A moment bootstrap for the spinless t–V model on the breathing kagome lattice at n = 1/3

Spinless fermions move on an infinite two-dimensional lattice with sites A, B and C in each cell. Each cell's bonds, with the far end's cell offset in brackets, are of two types:
  α (up triangles): A–B, A–C, B–C, with t = 1, V = 4
  β (down triangles): B–A(1,0), C–A(0,1), B–C(1,−1), with t = 0.5, V = 2
Each site has four bonds.

  H = Σ_bonds [−t T_ij + V n_i n_j],

with T_ij = c†_i c_j + h.c. and n_i = c†_i c_i. There are n = 1/3 fermions per site, or 1 per cell, and e is the ground-state energy per site. Which families of operators raise the lower bound on e most?

Bounds on e are rounded outwards (lower ones down, upper ones up), and a tiny safety margin can shift even round values. Gaps and percentages come from the rounded bounds.

For any operators O_a, the matrix ⟨O_a† O_b⟩ is positive semidefinite. The expectation values (moments) of a ground state averaged over the symmetries of H obey this. So the least energy of all symmetric moments that do, and that have the given density, is a lower bound, which a sum of squares certifies. Sites are named by position, so B10 is site B of cell (1,0). The equation of motion
  [c(A11), H] = −0.5 [c(B01) + c(C10)] − [c(B11) + c(C11)] + 2 [n(B01) + n(C10)] c(A11) + 4 [n(B11) + n(C11)] c(A11)
suggests which O to try.

Positive density matrices on single bonds, kept throughout, give e ≥ −1.0001. At that optimum the amplitudes g = ⟨c†_i c_j⟩ around a site have Σg² = 4 × 0.333² ≈ 0.444, above Pauli's limit ⟨n⟩(1 − ⟨n⟩) = 0.333 × 0.667 ≈ 0.222. Operators are taken from windows: those of radius 0 to 3, counted in bonds, around the sites A00 B00 C00 hold 3, 9, 21 and 36 sites. Taking as O every c_i and c†_i in the largest window gives −0.7099. With windows of radius 0, 1, 2 and 3 this bound is −1.0001, −0.7288, −0.7143 and −0.7099.

Upper bounds come from trial states. Uncorrelated sites, filled at random, have energy 2/3. A Hartree–Fock state with about equal densities on all sites gives e ≤ −0.4639. Separate strips holding 5/6 of the bonds, in matrix-product states of bond dimension 20, give e ≤ −0.4774. A gap is the distance from a lower bound to −0.4774, relative to the energy 2/3 + 0.4774 ≈ 1.1441 gained over the uncorrelated sites.

Each round now tries every remaining family and keeps the best. One-site operators fill the window of radius 3, and the others that of radius 2, which has 33 bonds. Here a pair i, j is a bond; a triple i, j, k is any three connected sites; l is two bonds from i; ñ_i = n_i − ½. Adjoints are included. The 6-site ρ is the density matrix of the sites A00 B00 C00 A01 B01 C01. A ground state also has ⟨[H, O]⟩ = 0, which is tried for number-conserving O of low degree whose equation needs no new moments. Each entry is the rise of the rounded lower bound, in percent of the distance 0.2325 from −0.7099 to the upper bound, and 0 stands for anything under 0.05.
family | new moments at first | round 1 | round 2
{n_i, c†_i c_j} | 198 | 78.9 | 2.9
c_i c_j | 50 | 0 | 0
ñ_i c_j | 310 | 83.3 | kept
ñ_i ñ_j | 48 | 0 | 0
c_i c_j c_k | 230 | 0 | 0
c†_i c_l | 235 | 0 | 0
c_i c_l | 128 | 0 | 0
ñ_i c_l | 678 | 0 | 4.2
6-site ρ | 249 | 48.2 | 1.2
⟨[H, O]⟩ = 0 | 0 | no equations | 0
Once ñ_i c_j is in, the gain from ñ_i c_l grows from 0% to 4.2%. Most of what {n_i, c†_i c_j} offered in round 1 is also supplied by ñ_i c_j. Most of what 6-site ρ offered in round 1 is also supplied by ñ_i c_j.

In the ladder each row adds to those above it. The last columns are some uncertified means at one optimum. Sums and limits use their unrounded values.
added | moments | largest matrix | seconds for this solve alone | lower bound | gap | T_ij on α | n_i n_j on α | T_ij on β | n_i n_j on β | Σg² | Pauli's limit
bonds only | 5 | 2 | <0.1 | −1.0001 | 46% | 0.667 | 0.000 | 0.667 | 0.000 | 0.444 | 0.222
c_i | 36 | 36 | <0.1 | −0.7099 | 20% | 0.616 | 0.000 | 0.188 | 0.000 | 0.207 | 0.222
ñ_i c_j | 346 | 102 | 1 | −0.5162 | 3.4% | 0.606 | 0.004 | 0.110 | 0.065 | 0.190 | 0.222
ñ_i c_l | 1465 | 198 | 12 | −0.5064 | 2.5% | 0.615 | 0.004 | 0.097 | 0.071 | 0.194 | 0.222

From the bound −0.5064 after round 2, leaving out ñ_i c_j costs 0.2035; c_i costs 0.1288; ñ_i c_l costs 0.0098.

The gap 0.0290 of the best bound splits among the terms of H by the difference of their uncertified means:
term | coefficient per site | mean in the bound | in the best trial state | part of the gap
T_ij on α bonds | −1 | 0.6148 | 0.6409 | −0.026
n_i n_j on α bonds | 4 | 0.0037 | 0.0022 | −0.006
T_ij on β bonds | −0.5 | 0.0966 | 0.0559 | 0.020
n_i n_j on β bonds | 2 | 0.0709 | 0.0913 | 0.041

Result: −0.5064 ≤ e ≤ −0.4774, a gap of 2.5%. The best mean-field energy found, −0.4639, is too high by 0.0135 to 0.0425.